Ground-state bootstrap of a soft mode with three components

On the whole of ℝ³, with ħ = 1, H = ½(p_x² + p_y² + p_z²) + V and
  V = 0.25(x² + y² + z²) + 0.1(x² + y² + z²)² + 0.25(xy + yz + xz) − 0.5xyz.
Bound the ground energy E₀ on both sides.

Bounds, including derived ones, are rounded outwards (lower ones down, upper ones up). Widths and growth factors come from the printed numbers, and keep two significant digits.

Expanded, V = 0.1x⁴ + 0.2x²y² + 0.2x²z² + 0.1y⁴ + 0.2y²z² + 0.1z⁴ − 0.5xyz + 0.25x² + 0.25xy + 0.25xz + 0.25y² + 0.25yz + 0.25z². The ground state is invariant under (y, z) → (z, y) and (x, y) → (y, x). The partial derivatives of V are
  V_x = 0.4x³ + 0.4xy² + 0.4xz² − 0.5yz + 0.5x + 0.25y + 0.25z
  V_y = 0.4x²y + 0.4y³ + 0.4yz² − 0.5xz + 0.25x + 0.5y + 0.25z
  V_z = 0.4x²z + 0.4y²z + 0.4z³ − 0.5xy + 0.25x + 0.25y + 0.5z
Stationarity, ⟨[H, O]⟩ = 0, gives
  O = xp_x: ⟨p_x²⟩ = 0.4⟨x⁴⟩ + 0.4⟨x²y²⟩ + 0.4⟨x²z²⟩ − 0.5⟨xyz⟩ + 0.5⟨x²⟩ + 0.25⟨xy⟩ + 0.25⟨xz⟩
  O = p_x: 0.4⟨x³⟩ + 0.4⟨xy²⟩ + 0.4⟨xz²⟩ − 0.5⟨yz⟩ + 0.5⟨x⟩ + 0.25⟨y⟩ + 0.25⟨z⟩ = 0
So E₀ = ⟨ε⟩, with ε = 0.3x⁴ + 0.6x²y² + 0.6x²z² + 0.3y⁴ + 0.6y²z² + 0.3z⁴ − 1.25xyz + 0.5x² + 0.5xy + 0.5xz + 0.5y² + 0.5yz + 0.5z².

Every state has ⟨O†O⟩ ≥ 0, and the ground state also has ⟨O†[H, O]⟩ ≥ 0, as O cannot lower its energy. For O = ∂_x + W, with a polynomial W, these are ⟨P⟩ ≥ 0 and ⟨N⟩ ≥ 0, where
  P = xV_x + W² − W_x, N = ½V_xx − 2WV_x + 0.5|∇W|², and likewise in the other variables.

From below:
  O = ∂_x + x + 0.12y + 0.12z − 0.01x² + 0.01y² − 0.16yz + 0.01z²: P₁ = 0.4001x⁴ + 0.3998x²y² + 0.0032x²yz + 0.3998x²z² + 0.0001y⁴ − 0.0032y³z + 0.0258y²z² − 0.0032yz³ + 0.0001z⁴ − 0.02x³ − 0.0024x²y − 0.0024x²z + 0.02xy² − 0.82xyz + 0.02xz² + 0.0024y³ − 0.036y²z − 0.036yz² + 0.0024z³ + 1.5x² + 0.49xy + 0.49xz + 0.0144y² + 0.0288yz + 0.0144z² + 0.02x − 1
  O = ∂_y + 0.12x + y + 0.12z + 0.01x² − 0.16xz − 0.01y² + 0.01z²: P₂ = 0.0001x⁴ − 0.0032x³z + 0.3998x²y² + 0.0258x²z² + 0.0032xy²z − 0.0032xz³ + 0.4001y⁴ + 0.3998y²z² + 0.0001z⁴ + 0.0024x³ + 0.02x²y − 0.036x²z − 0.0024xy² − 0.82xyz − 0.036xz² − 0.02y³ − 0.0024y²z + 0.02yz² + 0.0024z³ + 0.0144x² + 0.49xy + 0.0288xz + 1.5y² + 0.49yz + 0.0144z² + 0.02y − 1
  O = ∂_z + 0.12x + 0.12y + z + 0.01x² − 0.16xy + 0.01y² − 0.01z²: P₃ = 0.0001x⁴ − 0.0032x³y + 0.0258x²y² + 0.3998x²z² − 0.0032xy³ + 0.0032xyz² + 0.0001y⁴ + 0.3998y²z² + 0.4001z⁴ + 0.0024x³ − 0.036x²y + 0.02x²z − 0.036xy² − 0.82xyz − 0.0024xz² + 0.0024y³ + 0.02y²z − 0.0024yz² − 0.02z³ + 0.0144x² + 0.0288xy + 0.49xz + 0.0144y² + 0.49yz + 1.5z² + 0.02z − 1
  ε − 0.5P₁ − 0.5P₂ − 0.5P₃ = 0.09985x⁴ + 0.0016x³y + 0.0016x³z + 0.1873x²y² − 0.0016x²yz + 0.1873x²z² + 0.0016xy³ − 0.0016xy²z − 0.0016xyz² + 0.0016xz³ + 0.09985y⁴ + 0.0016y³z + 0.1873y²z² + 0.0016yz³ + 0.09985z⁴ + 0.0076x³ + 0.0092x²y + 0.0092x²z + 0.0092xy² − 0.02xyz + 0.0092xz² + 0.0076y³ + 0.0092y²z + 0.0092yz² + 0.0076z³ − 0.2644x² − 0.0044xy − 0.0044xz − 0.2644y² − 0.0044yz − 0.2644z² − 0.01x − 0.01y − 0.01z + 1.5
This is 1.304 plus a sum of squares, whose exact Gram matrix has size 10.
Hence E₀ ≥ 1.304.

From above:
  O = ∂_x + 1.4x: N₄ = −1.12x⁴ − 1.12x²y² − 1.12x²z² + 1.4xyz − 0.8x² − 0.7xy − 0.7xz + 0.2y² + 0.2z² + 1.23
  O = ∂_y + 1.4y: N₅ = −1.12x²y² − 1.12y⁴ − 1.12y²z² + 1.4xyz + 0.2x² − 0.7xy − 0.8y² − 0.7yz + 0.2z² + 1.23
  O = ∂_z + 1.4z: N₆ = −1.12x²z² − 1.12y²z² − 1.12z⁴ + 1.4xyz + 0.2x² − 0.7xz + 0.2y² − 0.7yz − 0.8z² + 1.23
  −ε − 0.36N₄ − 0.36N₅ − 0.36N₆ = 0.1032x⁴ + 0.2064x²y² + 0.2064x²z² + 0.1032y⁴ + 0.2064y²z² + 0.1032z⁴ − 0.262xyz − 0.356x² + 0.004xy + 0.004xz − 0.356y² + 0.004yz − 0.356z² − 1.3284
This equals −1.8 + vᵀGv, where the positive pivots of G's Gaussian elimination show that it is a sum of squares:
  v = (yz, y², xy, x² + z², z, x, 1), G = [0.0776, 0, 0, 0, 0, −0.0655, 0.002; 0, 0.1032, 0, 0.0644, 0, 0, −0.178; 0, 0, 0.0776, 0, −0.0655, 0, 0.002; 0, 0.0644, 0, 0.1032, 0, 0, −0.208; 0, 0, −0.0655, 0, 0.06, 0.002, 0; −0.0655, 0, 0, 0, 0.002, 0.06, 0; 0.002, −0.178, 0.002, −0.208, 0, 0, 0.4716], pivots ≈ 0.078, 0.10, 0.078, 0.063, 0.0047, 0.0039, 0.015
Hence E₀ ≤ 1.8.

Give weight 1 to x, y and z and weight 2 to each momentum. Both conditions, for all O up to a total weight, and stationarity, for products of two such O, form a semidefinite program in the moments. Its least and greatest ⟨H⟩ bound E₀, and its duals are checked exactly. The width between the bounds is relative to the zero-point energy, E₀ − min V ≈ 1.45.

constraints | free moments | lower | upper | width | seconds
⟨V⟩ with position moments only | 10 | −0.0001 | none | — | 0.02
weight 2, without ⟨O†[H, O]⟩ ≥ 0 | 9 | 1.31 | none | — | 0.03
weight 2 (13 operators) | 12 | 1.31 | 1.72 | 0.28 | 0.05
weight 3 (32 operators) | 31 | 1.4449 | 1.460 | 0.010 | 0.2
weight 4 (71 operators) | 58 | 1.4462789 | 1.44639 | 7.7×10⁻⁵ | 2
weight 5 (140 operators) | 114 | 1.44628269 | 1.44628276 | 4.8×10⁻⁸ | 22

Trial states give E₀ ≤ 1.468 (Hartree product) and E₀ ≤ 1.44628270 (24 oscillator states a variable). The bootstrap's upper bound passes the first at weight 3.

With constraints left out at weight 4, each bound's distance from the opposite end of the best interval, [1.44628269, 1.44628270], grows by the factor in brackets:

restriction | lower | upper
momenta appear in no product | 1.4415 (×1300) | 1.66 (×2000)
no product of two momenta | 1.446237 (×12) | 1.44645 (×1.6)
no O above weight 2 mixes variables | 1.435 (×3000) | 1.509 (×580)
no O above weight 2 mixes three variables | 1.4462779 (×1.3) | 1.44660 (×3.0)
⟨O†O⟩ only to weight 3 | 1.44572 (×150) | 1.4493 (×28)

The same constraints bound other means. The further columns are uncertified.

mean of | certified at weight 4 | a loose optimum at weight 2, without ⟨O†[H, O]⟩ ≥ 0 | Hartree product state
x | [−0.008810, −0.008766] | −0.014 | 0 within 10⁻⁴
x² | [0.44613, 0.44633] | 0.51 | 0.43
xy | [−0.03575, −0.03565] | −0.053 | 0 within 10⁻⁴
x⁴ | [0.56715, 0.56753] | 0.27 | 0.53
p_x² | [0.57559, 0.57566] | 0.51 | 0.58

O = y − z − 0.1xy + 0.1xz + 0.01y² − 0.01z² − 0.02x²y + 0.02x²z + 0.01xy² − 0.01xz² has zero mean, ⟨O[H, O]⟩ ≤ 0.9923 and ⟨O²⟩ ≥ 0.9616, so E₁ − E₀ ≤ 1.032 (diagonalization gives 1.028). The variance of x is at least 0.446, so the dipole sum rule makes its polarizability at least 4 × 0.446² ≥ 0.795. The harmonic approximation min V + ½Σω, with min V ≈ 0 and ω ≈ 0.5, 0.5, 1, gives 1, which is provably too low.